The best shape of cluster for the ionic Hubbard model on the simple cubic lattice at n = 3/8

Spin-½ electrons move on an infinite three-dimensional lattice with sites A and B in each cell. Each cell's bonds, with the far end's cell offset in brackets, are A–B, B–A(1,0,0), B–A(0,1,0), B–A(0,0,1), B–A(0,1,1), A–B(1,−1,−1). Each site has six bonds.

  H = −Σ_bonds t T_ij + Σ_sites [U d_i + ε n_i],

with T_ij = Σ_σ (c†_iσ c_jσ + h.c.), n_i = n_i↑ + n_i↓ and d_i = n_i↑ n_i↓. Here t = 1 and U = 4; ε = −0.5 on A; ε = 0.5 on B. There are n = 3/8 electrons per site, or 3/4 per cell, and e is the ground-state energy per site.

Which of these clusters of five sites gives the highest lower bound on e? Sites are named by position, so B100 is site B of cell (1,0,0).
  (a) A011 B011 B101 B110 A111
  (b) A011 B011 A012 A021 B100
  (c) A011 B011 A012 B100 B101
  (d) A011 B011 A012 B100 A101
  (e) A000 B000 A001 A010 A011
  (f) B000 B001 B010 A011 B011
  (g) A011 B011 A012 B100 A111
  (h) A011 B011 B100 B101 A111

Bounds are rounded outwards (lower ones down, upper ones up). Gaps come from the printed numbers.

Averaging a ground state over the lattice's symmetries keeps its energy and gives equivalent terms equal means. So if a cluster operator h has the same total coefficient, for each type of term, as one cell of H − μ Σ n_i, then 2e − 0.75μ = ⟨h⟩, which is at least the lowest level λ of h over all sectors of particle number and Sᶻ. Each bound has its own best μ, and a cluster's means refer to a mixture of the lowest states of h with the right density. A cell has six bonds, so with the sites numbered as listed, equal weights are:
cluster | bonds | shape | weight of a bond | of a site (A, B)
(a) | 12 25 35 45 | tree | 3/2 | 1/2, 1/3
(b) | 12 15 23 24 | tree | 3/2 | 1/3, 1/2
(c) | 12 14 23 35 | path | 3/2 | 1/2, 1/3
(d) | 12 14 23 45 | path | 3/2 | 1/3, 1/2
(e) | 12 23 24 25 | star | 3/2 | 1/4, 1
(f) | 14 24 34 45 | star | 3/2 | 1, 1/4
(g) | 12 14 23 25 45 | 4-ring, one dangling site | 6/5 | 1/3, 1/2
(h) | 12 13 25 35 45 | 4-ring, one dangling site | 6/5 | 1/2, 1/3

Upper bounds come from trial states. Uncorrelated sites, filled at random so as to minimize just the on-site terms, have energy −0.1875. A Hartree–Fock state with no appreciable local spins and about equal densities on equivalent sites gives e ≤ −1.1894. Separate rods holding 2/3 of the bonds, in matrix-product states of bond dimension 50, give e ≤ −0.9645. A gap is the distance from a lower bound to −1.1894, relative to the energy −0.1875 + 1.1894 = 1.0019 gained over the uncorrelated sites.

Each bound is at its best μ. N lists the particle numbers in one optimal mixture, with uncertified probabilities.
cluster | equal weights | optimized weights | gap | N | seconds
(a) | −2.3963 | −2.1465 | 96% | 1 (0.155), 2 (0.845) | 0.1
(b) | −2.4032 | −2.1460 | 95% | 1 (0.10), 2 (0.90) | 0.1
(c) | −2.2601 | −2.1498 | 96% | 1 (0.15), 2 (0.85) | <0.1
(d) | −2.2519 | −2.1501 | 96% | 1 (0.095), 2 (0.905) | 0.1
(e) | −2.1444 | −2.1444 | 95% | 1 (0.03), 2 (0.97) | 0.1
(f) | −2.1439 | −2.1439 | 95% | 1 (0.22), 2 (0.78) | <0.1
(g) | −2.2338 | −2.1455 | 95% | 1 (0.10), 2 (0.90) | 0.1
(h) | −2.2356 | −2.1456 | 95% | 1 (0.15), 2 (0.85) | 0.1

Cluster (f) is best either way. More bonds do not settle it: (g) has 5, against 4 in (f). Reweighting helps (b) most, by 0.2572.

The weights of (d), at μ = −5.36, round to
  h = −4.05(T_12 + T_14)/2 − 1.95(T_23 + T_45)/2 + 3.12 d_1 + 0.88(d_3 + d_5)/2 + 4(d_2 + d_4)/2 + 3.22 n_1 + 1.64(n_3 + n_5)/2 + 5.86(n_2 + n_4)/2.
With 0, 1, 2, … electrons the lowest levels are about 0.00, −0.279, −0.280, 0.28, 1.01, 2.63, 4.51, 8.42, 13.20, 20.81, 29.44. The proved minimum gives e ≥ [−0.2802 − 5.36 × 0.75]/2 = −2.1501.

For (f) the weights, at μ = −5.306, round to
  h = −6(T_14 + T_24 + T_34 + T_45)/4 + 4 d_4 + 4(d_1 + d_2 + d_3 + d_5)/4 + 4.806 n_4 + 5.806(n_1 + n_2 + n_3 + n_5)/4.
The levels are about 0.00, −0.308, −0.308, 1.29, 2.87, 4.63, 7.02, 9.42, 11.81, 19.23, 29.22. The proved minimum gives e ≥ [−0.3083 − 5.306 × 0.75]/2 = −2.1439.

The gap 0.9545 of (f) splits among the terms of H by the difference of their uncertified means:
term | coefficient per site | mean in the bound | in the best trial state | part of the gap
T_ij | −3 | 0.7403 | 0.4364 | 0.912
d_i on A | 2 | 0.0274 | 0.0443 | 0.034
d_i on B | 2 | 0.0187 | 0.0270 | 0.017
n_i on A | −0.25 | 0.4054 | 0.4211 | −0.004
n_i on B | 0.25 | 0.3447 | 0.3289 | −0.004

Two shapes can share H, each adding its own λ. Pairing (f) with (e) gives −2.1438, and pairing it with (a), (b), (c), (d), (g) or (h) gains nothing at this precision.

Result: −2.1438 ≤ e ≤ −1.1894, a gap of 95%. The lower bound comes from pairing (f) with (e), by a separate certificate that is not shown.

With U tripled, the optimized bounds become (a) −2.0285, (b) −2.0265, (c) −2.0436, (d) −2.0455, (e) −2.0177, (f) −2.0135, (g) −2.0244 and (h) −2.0245, so the lead is unchanged.